The scattering parameter of the finite-range potential r² in the d wave, bounded by its Born series

In the continuum in three dimensions, H = −∇² + g v(r) (ħ = 1, mass ½), with v(r) = r² for r < 1 and v = 0 beyond. At zero energy and ℓ = 2 the radial function R approaches r² − a/r³. How tightly do N Born terms confine a at g = −18 and g = 400, and what changes with ℓ = 3?

Bounds are rounded outwards (lower ones down, upper ones up), as is the limit on the eigenvalues x, but coefficients in formulas go to the nearest. Percentages, except shares of μ, come from the printed numbers.

Expand R/r² = Σ(−g)ⁿfₙ from the free solution f₀ = 1. Later orders are bounded and solve −fₙ₊₁″ − 6fₙ₊₁′/r = v fₙ with fₙ₊₁′(1) = −5fₙ₊₁(1). Then a = m₀g − m₁g² + m₂g³ − …, with mₙ = fₙ₊₁(1).

v f₀ = r²
f₁ = 1/20 − r⁴/36
m₀ = 1/45 ≈ 0.02222222
v f₁ = r²/20 − r⁶/36
f₂ = 13/7200 − r⁴/720 + r⁸/3744
m₁ = 2/2925 ≈ 0.0006837607
v f₂ = 13r²/7200 − r⁶/720 + r¹⁰/3744
f₃ = 337/5616000 − 13r⁴/259200 + r⁸/74880 − r¹²/763776
m₂ = 49/2237625 ≈ 0.00002189822
m₃ = 166/234950625, m₄ = 1046/45815371875, m₅ ≈ 7.379945×10⁻¹⁰, m₆ ≈ 2.385708×10⁻¹¹

These are moments of a positive measure μ on the eigenvalues x of the Birman–Schwinger kernel K = √v (−∇²)⁻¹ √v, and a = ∫ g dμ/(1 + gx). Here Tr K = 1/20 = 0.05 and Tr K² = 1/900 ≈ 0.0011111, which exceeds each x², so 0 < x < 1/29. For g > −29, Jensen's inequality for dμ shows that (g/45)/(1 + 2g/65) is below a for repulsion and above it for attraction. For x dμ it gives a ≤ g/45 − (2g²/2925)/(1 + 49g/1530). For (1 − 29x)dμ, whose mean is (m₁ − 29m₂)/(m₀ − 29m₁) = 109/5355, it gives a ≥ (833g/142610)/(1 + 109g/5355) + (4205g/256698)/(1 + g/29). With m₀m₂ − m₁² = 1/52360425, m₀m₃ − m₁m₂ = 4/5497844625 and m₁m₃ − m₂² = 1/280390075875, the two-point Gauss rule sharpens the first formula to (g/45 + 2g²/12285)/(1 + 4g/105 + g²/5355). Decimals are shown rounded, while these formulas, the Born sums and the bounds use unrounded ones. The tables use such rules for N moments, fixing nodes at the ends of the range as needed (Radau, Lobatto), and gaps are relative to a as found by direct integration.

At g = −18 the sector has no bound state, since 18 < 29:
N | Born sum | lower | upper | gap
1 | −0.4000 | −1.055 | −0.400 | 71%
2 | −0.6215 | −0.985 | −0.896 | 9.6%
3 | −0.7492 | −0.944 | −0.9230 | 2.3%
4 | −0.8234 | −0.9302 | −0.926526 | 0.40%
5 | −0.8666 | −0.926688 | −0.9265891 | 0.011%
6 | −0.8917 | −0.9265965 | −0.926592090 | 0.00048%
Direct integration (uncertified) gives −0.926592125, so the four-term sum misses by 11% and the Gauss rule by 0.0071%.

At g = 400 the series diverges, its radius being below m₀/m₁ ≈ 32.50:
N | Born sum | lower | upper | gap
1 | 8.889 | 0.600 | 8.89 | 1080%
2 | −100.5 | 0.667 | 1.494 | 108%
3 | 1301 | 0.698 | 0.968 | 35%
4 | −16790 | 0.757 | 0.916 | 21%
5 | 217000 | 0.7591 | 0.7776 | 2.4%
6 | −2806000 | 0.76825 | 0.7764 | 1.1%
7 | 3.628×10⁷ | 0.76833 | 0.76932 | 0.13%
Direct integration (uncertified) gives 0.76901, so the upper bound has 92% of the slack at N = 4. The hard sphere's a ≤ 1 beats the upper bound up to N = 2.

With ℓ = 3, R approaches r³ − a/r⁴, R/r³ = Σ(−g)ⁿfₙ, f₀ = 1 and −fₙ₊₁″ − 8fₙ₊₁′/r = v fₙ with fₙ₊₁′(1) = −7fₙ₊₁(1):
v f₀ = r²
f₁ = 1/28 − r⁴/44
m₀ = 1/77 ≈ 0.01298701
v f₁ = r²/28 − r⁶/44
f₂ = 15/17248 − r⁴/1232 + r⁸/5280
m₁ = 2/8085 ≈ 0.0002473717
v f₂ = 15r²/17248 − r⁶/1232 + r¹⁰/5280
f₃ = 409/21732480 − 15r⁴/758912 + r⁸/147840 − r¹²/1203840
m₂ = 59/11828355 ≈ 4.988014×10⁻⁶
m₃ = 194/1904365155
Now Tr K = 1/28 ≈ 0.035714 and Tr K² = 1/2156 ≈ 0.00046382, so 0 < x < 1/46. For g > −46, (3211g/973035)/(1 + 212g/19019) + (14812g/1529055)/(1 + g/46) ≤ a ≤ g/77 − (2g²/8085)/(1 + 59g/2926). At g = −18 that is −0.36077 ≤ a ≤ −0.35957, around the integrated −0.3599508, a gap of 0.33% instead of 2.3%. The Gauss rule (g/77 + 2g²/26565)/(1 + 4g/161 + 3g²/33649) gives a ≤ −0.3599448. Numerically, the largest x is 1/48.75 instead of 1/30.93, and its share of μ 91% instead of 94%.